Lehmann's bounds on two ¹A₁ levels of LiH₆⁷⁺ (pentagonal bipyramid, R = 1.5 bohr)

Two electrons move in the continuum around fixed nuclei: H(1) and H(2) are the poles of a pentagonal bipyramid with every edge R, and Li, H(3), H(4), H(5) and H(6) go round its equator, where R = 1.5. In atomic units Ĥ = h₁ + h₂ + 1/r₁₂, with h = −∇²/2 − 1/r_H(1) − 1/r_H(2) − 3/r_Li − 1/r_H(3) − 1/r_H(4) − 1/r_H(5) − 1/r_H(6). Energies omit the nuclear repulsion, 11·1/1.5 + 4·3/1.5 + 1/1.577 + 3·1/2.427 + 2·3/2.427 ≈ 19.676. The point group is C2v, with H(1) at (0.79, 0, −0.28), Li at (0, 0, 0.99), H(3) at (0, 1.21, 0.11) and H(4) at (0, 0.75, −1.32) and the others placed by symmetry. In the sector ¹A₁ (totally symmetric), the levels are E₀ ≤ E₁ ≤ …, with each multiplet counted once. Enclose the lowest few together.

Energy bounds are rounded outwards (lower ones and ρ down, upper ones up), and certified gaps are rounded up. The height above E₀ and its percentage come from the printed bounds.

The states of h below −1.85 are counted by the eigenvalues above 1 of its Birman–Schwinger kernel. Expanding that in 2695 Sturmians, with a bound on the rest, shows that eigenvalue number 28 is at most 0.993, so there are only 27: 12×a₁ + 6×b₂ + 6×b₁ + 3×a₂. Gaussian orbitals |i⟩ approximate those, and 5×a₁ + 2×b₂ + b₁ + a₂ more allow for correlation. Bounds on their residuals prove h ≥ Σ eᵢ|i⟩⟨i| − 1.85(1 − P), where P projects on all 36. These are the main ones used below, with their radius about the centre of charge, their mean inverse distance from each kind of centre (which shows where they sit) and their e:

orbital | √⟨r²⟩ | ⟨1/r_H(1)⟩ | ⟨1/r_Li⟩ | ⟨1/r_H(3)⟩ | ⟨1/r_H(4)⟩ | e
1a₁ | 1.07 | 0.71 | 2.88 | 0.70 | 0.43 | −8.083
2a₁ | 1.11 | 1.05 | 0.93 | 0.76 | 0.77 | −5.915
3a₁ | 1.5 | 0.72 | 0.73 | 0.66 | 0.95 | −4.325
4a₁ | 1.7 | 0.67 | 0.70 | 0.82 | 0.51 | −3.903
5a₁ | 1.8 | 0.68 | 0.74 | 0.60 | 0.45 | −3.518
6a₁ | 2.2 | 0.57 | 0.64 | 0.48 | 0.48 | −3.068

Without repulsion a configuration has its bare energy, the sum of its e. A state with an electron outside P is only known to lie above −8.083 − 1.85 = −9.933, a ceiling on every bound from these orbitals. Bazley's projection restores part of the repulsion: by Cauchy–Schwarz, 1/r₁₂ is at least the operator that is (Q r₁₂ Q)⁻¹ on a set Q of configurations and 0 elsewhere, so that replacement lowers every level.

Alone in Q, a configuration is lifted by 1/⟨r₁₂⟩, which is less than its true ⟨1/r₁₂⟩, while the others stay at their bare energies. The lowest few are:

sector | configuration | bare | ⟨r₁₂⟩ | bare + 1/⟨r₁₂⟩ | ⟨1/r₁₂⟩
¹A₁ | (1a₁)² | −8.083 − 8.083 = −16.166 | 0.7698 | −14.87 | 1.79
¹A₁ | 1a₁ 2a₁ | −8.083 − 5.915 = −13.998 | 1.491 | −13.33 | 0.934
¹A₁ | 1a₁ 3a₁ | −8.083 − 4.325 = −12.408 | 1.992 | −11.91 | 0.722
¹A₁ | 1a₁ 4a₁ | −8.083 − 3.903 = −11.986 | 1.752 | −11.42 | 0.729
¹A₁ | (2a₁)² | −5.915 − 5.915 = −11.830 | 1.399 | −11.12 | 0.926
¹A₁ | 1a₁ 5a₁ | −8.083 − 3.518 = −11.601 | 1.757 | −11.03 | 0.730
¹A₁ | 1a₁ 6a₁ | −8.083 − 3.068 = −11.151 | 2.145 | −10.68 | 0.621

That projection supplies a ρ ≤ Eₙ. Take the lowest n Ritz functions ψ of K correlated Gaussians, with upper bounds λ and residuals r = (Ĥ − λ)ψ. If their matrix of (Ĥ − x)(Ĥ − ρ) has k negative eigenvalues, then at least k levels lie between x and ρ, so Eₙ₋ₖ > x. That is Lehmann's bound. Even with half its kinetic energy, h is certified to stay above −15.1. So with T the electrons' kinetic energy and any s > 0, Ĥ + c ≥ (T + s)/2 for c = 30.2 + s/2. Dividing the product by Ĥ + c gives a weighted bound, in which (ρ + c)μ takes the place of ‖r‖² when x is near λ, for a certified μ ≥ 2⟨r|(T + s)⁻¹|r⟩. For comparison, "one by one" estimates the gap from applying that to single functions from the top down, each taking as its ρ the better of the result for the level above and Bazley's bound on it.

¹A₁ has 17·18/2 (a₁⊗a₁) + 8·9/2 (b₂⊗b₂) + 7·8/2 (b₁⊗b₁) + 4·5/2 (a₂⊗a₂) = 227 configurations. With Q made from the lowest orbitals:

orbitals | size of Q | E₀ ≥ | E₁ ≥ | E₂ ≥
1 | 1 | −14.867 | −13.998 | −12.408
2 | 3 | −14.832 | −13.269 | −12.408
3 | 4 | −14.830 | −13.266 | −12.408
4 | 5 | −14.828 | −13.264 | −12.408
6 | 12 | −14.806 | −13.220 | −11.834
9 | 21 | −14.789 | −13.219 | −11.832
13 | 35 | −14.779 | −13.212 | −11.830
27 | 126 | −14.761 | −13.196 | −11.789
31 | 175 | −14.729 | −13.168 | −11.751
36 | 227 | −14.678 | −13.155 | −11.747

Take n = 2, ρ = −11.747, s = 10 and c = 35.2. In brackets is each Ritz value's gap to its weighted lower bound, with both rounded outwards:

K | λ₀ | λ₁ | seconds
4 | −14.353 (4.447) | −12.845 (4.116) | 0.4
8 | −14.487 (0.934) | −13.004 (2.054) | 1
16 | −14.534 (0.201) | −13.055 (0.755) | 2.2
32 | −14.542 (0.064) | −13.077 (0.198) | 5.7
64 | −14.5459 (0.0086) | −13.082 (0.028) | 21
128 | −14.5463 (0.0013) | −13.0828 (0.0044) | 84

At K = 128, the certified gaps compare with the estimates from the matrix's diagonal alone:

level | ‖r‖²/(ρ − λ) | unweighted gap | μ(ρ + c)/(ρ − λ) | weighted gap | one by one
E₀ | 1.23/2.7993 ≈ 0.44 | 0.44 | 0.000145·23.453/2.7993 ≈ 0.0012 | 0.0013 | 0.0022
E₁ | 1.44/1.3358 ≈ 1.1 | 1.1 | 0.000247·23.453/1.3358 ≈ 0.0043 | 0.0044 | 0.0043

level | leading configurations (uncertified) | best enclosure | height above E₀
E₀ | (1a₁)² 93%, 1a₁ 2a₁ 5% | [−14.5476, −14.5463] | —
E₁ | 1a₁ 2a₁ 89% | [−13.0872, −13.0828] | [1.4591, 1.4648] (±0.19%)